Temple and Schur bounds for Fe₄ as a centred triangle

All 4 sites are Fe³⁺ (s = 5/2). H = Σ J Sᵢ·Sⱼ over 6 bonds (model values, cm⁻¹):
J = 40 on 1–2, 1–3
J = 30 on 1–4
J = 10 on 2–3, 2–4, 3–4
Bound E(S), the lowest energy of total spin S, and find the ground state's spin.

Bounds are rounded outwards (lower ones down, upper ones up), and the squared elements w and the terms of Schur's sum are rounded up. Errors and differences come from the printed numbers.

With S(…) summing spins, H is H₀ = 10 S₂·S₄ + 10 S(2,4)·S₃ + 40 S₁·S(2,3,4) plus V = −10 S₁·S₄. If S(2,4) and S(2,3,4) have spins a and b, H₀ has Kambe's levels ε = −15 b(b+1) + 20 S(S+1) − 306.25. Also −10 S₁·S₄ ≥ −10×(5/2)×(5/2) = −62.5.

By Weyl, a sector's nth level is at least its nth ε − 62.5; ρ is this bound for n = 2. Its first Kambe state has ⟨H⟩ = η ≥ E, where each bond of V adds J × projection factors × the dot product of the groups it joins. V's squared elements w to other states follow from 6j symbols, and only nonzero ones are listed. Temple gives E ≥ η − Σw/(ρ − η) if η < ρ. The Schur complement gives E ≥ L if L < ρ and Σ w/(ε − 62.5 − L) ≤ η − L.

S = 5, 21 multiplets: (a, b) = (5, 15/2) at ε = −662.5, (4, 13/2) at −437.5, (5, 13/2) at −437.5, (3, 11/2) at −242.5, …
  η = −662.5 − 10×(1/3)×(−85/4) = −1775/3, between −591.667 and −591.666, and ρ = −500.
  To (4, 13/2) at −437.5: w = 10²×50/21 < 238.1
  To (5, 13/2) at −437.5: w = 10²×50/63 < 79.37
  Temple: E ≥ −591.667 − 317.47/91.666 ≥ −595.14.
  Schur: L = −595.01 works, as 238.1/95.01 + 79.37/95.01 ≤ 2.507 + 0.836 = 3.343 ≤ 3.343.

S = 4, 24 multiplets: (a, b) = (4, 13/2) at ε = −637.5, (5, 13/2) at −637.5, (3, 11/2) at −442.5, (4, 11/2) at −442.5, …
  η = −637.5 − 10×(4/13)×(−75/4) = −15075/26, between −579.808 and −579.807. The lowest ε is degenerate, so Weyl's E ≥ −700 stands.

S = 3, 24 multiplets: (a, b) = (3, 11/2) at ε = −602.5, (4, 11/2) at −602.5, (5, 11/2) at −602.5, (2, 9/2) at −437.5, …
  η = −602.5 − 10×(3/11)×(−65/4) = −6140/11, between −558.182 and −558.181. The lowest ε is degenerate, so Weyl's E ≥ −665 stands.

S = 2, 21 multiplets: (a, b) = (2, 9/2) at ε = −557.5, (3, 9/2) at −557.5, (4, 9/2) at −557.5, (5, 9/2) at −557.5, …
  η = −557.5 − 10×(2/9)×(−55/4) = −9485/18, between −526.945 and −526.944. The lowest ε is degenerate, so Weyl's E ≥ −620 stands.

Diagonalization certifies −593.32211 ≤ E(5) ≤ −593.32210. Errors from that upper end, relative to η − E ≈ −591.666 + 593.3221 = 1.6561, with Schur and Ritz keeping the lowest Kambe states exactly:
  Weyl: ≥ −725 (7951%)
  Temple: ≥ −595.14 (110%)
  1 state: ≥ −595.01 (102%), ≤ −591.666 (100%)
  3 states: ≥ −593.3284 (0.38%), ≤ −593.298 (1.5%)
  6 states: ≥ −593.32214 (<0.01%), ≤ −593.32188 (0.013%)
Second-order perturbation theory, −591.666 − 238.1/225 − 79.37/225 ≈ −593.08, is too high by 15% of η − E.

For other spins Weyl gives E(1) ≥ −565 from (1, 7/2), E(0) ≥ −500 from (0, 5/2), E(6) ≥ −485 from (5, 15/2), and no less for the rest. That leaves S = 2, 3, 4 and 5 open. With every sector diagonalized, E(5) ≤ −593.3221 and any other spin has E ≥ −587.822, so 5 is lowest, by at least 5.5001 cm⁻¹.